Free energy of the hard-core lattice gas on the triangular lattice with two types of bond

The infinite triangular lattice has a site at each integer (x,y). Sites that differ by (1,0) or (0,1) share a bond of type 1, and those that differ by (1,−1) share a bond of type 2. Each site holds n = 0 or 1 particles. The Boltzmann weight has a factor (1 − nᵢnⱼ) for each bond of type 1 and (4/3)^(nᵢnⱼ) for each bond of type 2. Z sums these weights on a box of N sites with free boundaries. Bound p = lim (ln Z)/N, which is −βf per site.

Bounds are rounded outwards (lower ones down, upper ones up). Gaps and percentages come from the printed numbers, unless stated otherwise.

Label sublattices by x + y mod 2, and give the states 0, 1 independent probabilities (1, 0) on sublattice 0; (2/5, 3/5) on sublattice 1, which breaks no exclusion. By Gibbs–Bogoliubov, p is at least any state's entropy plus its mean log weight, here 0.3365 + (9/50) ln(4/3), so p ≥ 0.3882.

Order the sites by y, then x, and write the weight as a product of one factor W per site, which depends on that site and on a few earlier ones, its shield. Summing over the last site turns its W into a number R(shield), and so on backwards, so each site multiplies Z by between min R and max R. Moving a positive factor from some sites in one W to their translates in another leaves p unchanged, and can make R more even. Site 0 is the origin, and its shield is the first k of 1, 2, … = (−1,0), (1,−1), (0,−1), (2,−1), (3,−1), (−2,0), (4,−1), (−3,0), (5,−1), (−4,0), (6,−1), (−5,0), (7,−1), (−6,0). States that break an exclusion within the shield cannot occur, and are left out.

With nothing moved, only the sites that interact with site 0 matter.
With the exclusion already obeyed on 2–3, W = (1 − n₀n₁)(1 − n₀n₃) · (4/3)^(n₀n₂), so R(000) = 2, R(010) = 1 + 4/3 = 7/3, and otherwise R = 1.
Hence 1 ≤ e^p ≤ 7/3, and 0.000 ≤ p ≤ 0.848.

At k = 3, move factors from 1 to 0; 2 to 0; 3 to 0 and 1,3 to 0,2.
With the exclusion already obeyed on 2–3, W = (1 − n₀n₁)(1 − n₀n₃) · (4/3)^(n₀n₂) · (3/5)^(n₀ − n₁) · (8/7)^(n₀ − n₂) · (2/3)^(n₀ − n₀n₂ + n₁n₃ − n₃), so R(000) = 1 + 16/35 = 51/35, R(001) = 3/2, R(010) = 7/8 + 4/5 = 67/40, R(100) = R(101) = 5/3, R(110) = 35/24.
Hence 51/35 ≤ e^p ≤ 67/40, and 0.376 ≤ p ≤ 0.516.

At k = 4, move factors from 1 to 0; 2 to 0; 3 to 0; 1,2 to 0,4 and 1,3 to 0,2.
With the exclusion already obeyed on 2–3 and 2–4, W = (1 − n₀n₁)(1 − n₀n₃) · (4/3)^(n₀n₂) · (12/19)^(n₀ − n₁) · (23/17)^(n₀ − n₂) · (13/19)^(n₀ − n₀n₂ + n₁n₃ − n₃) · (4/5)^(n₀n₄ − n₁n₂), so R(0000) = 1 + 0.585 = 1.585, R(0001) = 1 + 0.468 = 1.468, R(0010) = R(0011) = 1.462, R(0100) = 0.739 + 0.842 = 1.581, R(1100) = 1.463, and otherwise R = 1.583.
Hence, rounding outwards, 1.461 ≤ e^p ≤ 1.585, and 0.379 ≤ p ≤ 0.461.

Next, arbitrary moved factors are optimized for each side separately, the lower one by a local search. The upper bound is then the Markov entropy decomposition, which replaces the entropy per site by that of a site given its shield. Gaps are relative to Δ ≈ 0.436, the midpoint of the best bounds.
k | shield states | p ≥ | p ≤ | gap/Δ | time
3 | 6 | 0.382 | 0.450 | 16% | 0.1 s
4 | 10 | 0.424 | 0.450 | 6.0% | 0.1 s
5 | 16 | 0.424 | 0.450 | 6.0% | 0.1 s
6 | 24 | 0.429 | 0.440 | 2.5% | 0.1 s
8 | 65 | 0.4340 | 0.4383 | 0.99% | 0.1 s
10 | 168 | 0.4345 | 0.4365 | 0.46% | 0.2 s
12 | 442 | 0.43534 | 0.43630 | 0.22% | 0.4 s
14 | 1,155 | 0.43543 | 0.43591 | 0.11% | 1 s

Adding (2,−1) at k = 4 divides the gap by 2.6, while adding (3,−1) at k = 5 doesn't change it to the digits shown. The table's lower bounds first beat the product state's at k = 4. The Bethe approximation, 0.4165, lies 4.3% of Δ below the best lower bound. At k = 12, the upper bound is 0.848 with nothing moved, 0.5169 with one-site factors, 0.44521 with pairs, 0.43671 with triples and 0.43630 with four-site factors, as with all factors. Leaving one site that doesn't interact with site 0 out of the k = 12 shield raises the unrounded upper bound by these shares of Δ: (2,−1) 3.0%, (3,−1) 1.8%, (−2,0) 1.4%, (4,−1) 0.33%, (−3,0) 0.37%, (5,−1) 0.42%, (−4,0) 0.27%, (6,−1) under 0.001%, (−5,0) 0.043%.

The local distribution that attains the k = 14 upper bound has, uncertified, ⟨nᵢnⱼ⟩ = 0.118 on type 2 and ⟨nᵢ⟩ = 0.253, against 0.180 and 0.300 in the product state. With an added weight w^(nᵢ) for each site, w = 20/21 gives p ≤ 0.42371 and w = 21/20 gives p ≤ 0.44836. As p is convex in ln w, with slope ⟨nᵢ⟩, chords to p ≥ 0.43543 prove 0.240 ≤ ⟨nᵢ⟩ ≤ 0.266, averaged over sites.